Moment hierarchy for a Kitaev–Heisenberg-type model on the hyperhoneycomb lattice, K = (1, 1, 1, 1), J = 0.2

Spins 1/2 with Pauli matrices σ = (X, Y, Z) sit on the infinite hyperhoneycomb lattice (the three-coordinated net (10,3)-b). Its 3D cell has twelve sites (A1 to A4, B1 to B4, C1 to C4), and C4(0,0,1) is C4 shifted by (0,0,1) cells. Each cell's 18 bonds form four symmetry classes:
class 1, K₁ = 1: x-bonds A1–B1, A2–B2, A3–B3, A4–B4 (making dimers)
class 2, K₂ = 1: x-bonds C1–C4(0,0,1), C2–C3 (making dimers)
class 3, K₃ = 1: y-bonds A1–A2, A3–A4; z-bonds A1–A2(0,1,0), A3–A4(1,0,0) (making chains)
class 4, K₄ = 1: y-bonds B1–C1, B2–C2(1,0,0), B3–C3, B4–C4(0,1,0); z-bonds B1–C1(1,0,0), B2–C2, B3–C3(0,1,0), B4–C4 (making chains)
H = Σ K σᵞᵢσᵞⱼ + J Σ σᵢ·σⱼ counts each bond once, with J = 0.2. Here γ is the bond's own axis. Bound the ground-state energy per site, e.

Bounds and proved ranges are rounded outwards (lower ends down, upper ends up). Gaps and percentages come from the printed numbers.

Let k₁, k₂, k₃, k₄ be the means of ⟨σᵞσᵞ⟩ over each class and c₁, c₂, c₃, c₄ those of ⟨σ·σ⟩ over each class. Then e = (1/3)k₁ + (1/6)k₂ + (1/3)k₃ + (2/3)k₄ + (1/15)c₁ + (1/30)c₂ + (1/15)c₃ + (2/15)c₄. A symmetry that permutes the bonds' axes permutes X, Y and Z with them, by a rotation that includes time reversal if the permutation is odd. One bond is diagonal in Bell states, with levels −1.6, −0.8, 1.2, 1.2. Term by term, e ≥ −(3/2) × 1.6 = −2.4000.

Any state bounds e from above. These repeat a unit along the given cell vectors, perhaps with commuting or disjoint gates on top, so that interval arithmetic can evaluate them on the infinite lattice.
optimized unit | repeated by | e ≤
twelve unentangled spins | (1,0,0) (0,1,0) (0,0,1) | −0.8 + 10⁻⁶
twelve spins with 18 commuting gates exp(−iθSᶻSᶻ), one a bond, in local axes | (1,0,0) (0,1,0) (0,0,1) | −1.1212
two 12-site clusters | (1,1,0) (1,−1,0) (0,0,1) | −1.0717
two 12-site clusters joined by five 4-site and one 3-site gate | (1,1,0) (1,0,−1) (1,−1,0) | −1.1568

The matrix ⟨P†Q⟩ over any list of operators is positive semidefinite in every state. A ground state averaged over symmetries keeps its energy, so entries can be equated under translations and 8 point operations, and many vanish or coincide by spin symmetries and time reversal. Optimizing over the remaining entries, or moments, is a semidefinite program, whose dual certificate is verified in interval arithmetic. Lists are centred on A1, B1 and C1, with 1 included, and reach is the sum of an operator's sites' distances from the centre, in bonds. For example, with A1, B1, A2, A2(0,1,0) as sites 0 to 3, the matrix's real part includes
P \ Q | X₀ | X₁ | X₂ | iZ₀Y₂ | iZ₀Y₃
X₀ | 1 | k₁ | ⟨X₀X₂⟩ | k₃ | ⟨Y₀Y₃⟩
X₁ | k₁ | 1 | ⟨X₁X₂⟩ | 0 | 0
X₂ | ⟨X₀X₂⟩ | ⟨X₁X₂⟩ | 1 | −⟨Y₀Y₃⟩ | 0
iZ₀Y₂ | k₃ | 0 | −⟨Y₀Y₃⟩ | 1 | ⟨Y₂Y₃⟩
iZ₀Y₃ | ⟨Y₀Y₃⟩ | 0 | 0 | ⟨Y₂Y₃⟩ | 1

rung | operators added (how many at each centre) | moments | e ≥ | relative gap to −1.1568 | seconds
1 | X, Y, Z to reach 1 (12+12+12); H's own bond strings to reach 1 (9+9+9) | 25 | −1.3857 | 20% | <0.1
2 | X, Y, Z to reach 2 (30+30+30); H's own bond strings to reach 3 (27+27+27) | 372 | −1.3857 | 20% | <0.1
3 | other Pauli strings on bonds to reach 1 (18+18+18) | 372 | −1.3467 | 16% | <0.1
4 | products of spins two steps apart to reach 2 (81+81+81) | 1117 | −1.3206 | 14% | 0.6
5 | three-spin products to reach 2 (81+81+81) | 1117 | −1.3164 | 14% | 0.9
6 | X, Y, Z to reach 3 (66+66+66); H's own bond strings to reach 5 (63+63+63); other Pauli strings on bonds to reach 3 (54+54+54); three-spin products to reach 3 (243+243+243) | 5756 | −1.2516 | 8.2% | 35
Three-spin products live on connected triples.

Starting from rung 5's −1.3164, each group of operators is either dropped or extended by one shell, and the extensions' gains were used to choose rung 6:
operators | e ≥ if dropped | next reach (how many) | moments | e ≥ if extended
X, Y, Z | −1.3164 | 3 (66+66+66) | 2162 | −1.2796
H's own bond strings | −1.3195 | 5 (63+63+63) | 2869 | −1.2836
other Pauli strings on bonds | −1.3164 | 3 (54+54+54) | 1879 | −1.2741
products of spins two steps apart | −1.3372 | not run | – | –
three-spin products | −1.3206 | 3 (243+243+243) | 1879 | −1.2533
Dropping products of spins two steps apart costs most, 0.0208 or 13% of that rung's gap. Of the extensions that were run, that of three-spin products gains most, 0.0631 or 40% of that rung's gap. Adding other Pauli strings on bonds gained 0.039 at first, but none of that is lost by dropping them now.

Rung 6 raises the −2.4000 found by hand to −1.2516, with a separate certificate that isn't printed. So −1.2516 ≤ e ≤ −1.1568, which is 0.3568 to 0.4516 below the unentangled state's −0.8. Minimizing and maximizing a mean under rung 5 and e ≤ −1.1568 bounds it too.
symmetry-averaged mean | rung 6, uncertified | best trial state | proved range
k₁ | −0.532 | −0.417 | −0.915 to 0.001
k₂ | −0.532 | −0.413 | −0.934 to 0.271
k₃ | −0.532 | −0.530 | not run
k₄ | −0.532 | −0.526 | not run
c₁ | −1.511 | −1.530 | not run
c₂ | −1.511 | −1.538 | not run
c₃ | −1.511 | −1.354 | not run
c₄ | −1.511 | −1.335 | −1.916 to −0.098

At other values of J, rung 5 and a state with commuting gates, its repeating unit and angles chosen afresh for each row, give these bounds, beside some of the rung's uncertified means:
J | e ≥ | e ≤ | relative gap | c₁ | c₂ | c₃ | c₄
−0.4 | −1.1251 | −0.9695 | 16% | 0.51 | 0.51 | 0.51 | 0.51
−0.2 | −0.9786 | −0.8367 | 17% | 0.46 | 0.46 | 0.46 | 0.46
0 | −0.8661 | −0.7204 | 20% | −0.58 | −0.58 | −0.58 | −0.58
0.4 | −1.7892 | −1.5319 | 17% | −1.58 | −1.58 | −1.58 | −1.58
0.6 | −2.2657 | −1.9449 | 16% | −1.59 | −1.59 | −1.59 | −1.59
1 | −3.2233 | −2.7732 | 16% | −1.60 | −1.60 | −1.60 | −1.60